Bound states of a network with one attractive vertex and four leads

The wires are AD, AF, BE, CE, DF of length 1; AB, BC, CF, EF of length 2. Half-infinite leads start at A, D (two of them) and F. A continuous ψ has the energy ∫ψ′² + Σαψ(vertex)², with α = −1/2 at E; α = 0 at C and F; α = 1 at B and D; α = 2 at A. Count the levels λ = −κ² below the continuum, and bound them.

Bounds on λ and κ are rounded outwards (lower ones down, upper ones up).

For given vertex values, named after the vertices, the least energy is approached with ψ linear on the wires and nearly constant on the leads:

9A²/2 + 3B² + 2C² + 3D² + 2E² + 3F² − AB − 2AD − 2AF − BC − 2BE − 2CE − CF − 2DF − EF
= 3(D − A/3 − F/3)² + (25/6)(A − 3B/25 − 8F/25)² + (147/50)(B − 25C/147 − 50E/147 − 8F/147)² + (563/294)(C − 344E/563 − 155F/563)² + (532/563)(E − 141F/152)² + (387/304)F².

No square is negative, so nothing lies below zero.

Cutting every wire at its midpoint lowers all levels, and forcing ψ = 0 at a vertex's neighbours raises the lowest. Either way, each attractive vertex is left at the centre of a star, whose κ solves one equation.

vertex | cut star | pinned star
E | κ[2 tanh(κ/2) + tanh(κ)] = 1/2, κ ≤ 0.514 | unbound: Σ1/ℓ = 5/2 ≥ 1/2

So the stars only exclude levels below −0.265.

With R the inverse of the zero-energy form's matrix, changing one α by −1/Rᵥᵥ makes that form singular, and a level passes through zero.

vertex | α | Rᵥᵥ | the count becomes
A | 2 | 982/2709 | 1 for α < −745/982 ≈ −0.759
B | 1 | 232/301 | 1 for α < −69/232 ≈ −0.297
C | 0 | 1.474 | 1 for α < about −0.678
D | 1 | 0.5275 | 1 for α < about −0.896
E | −1/2 | 522/301 | 1 for α < −281/261 ≈ −1.08
F | 0 | 304/387 | 1 for α < −387/304 ≈ −1.27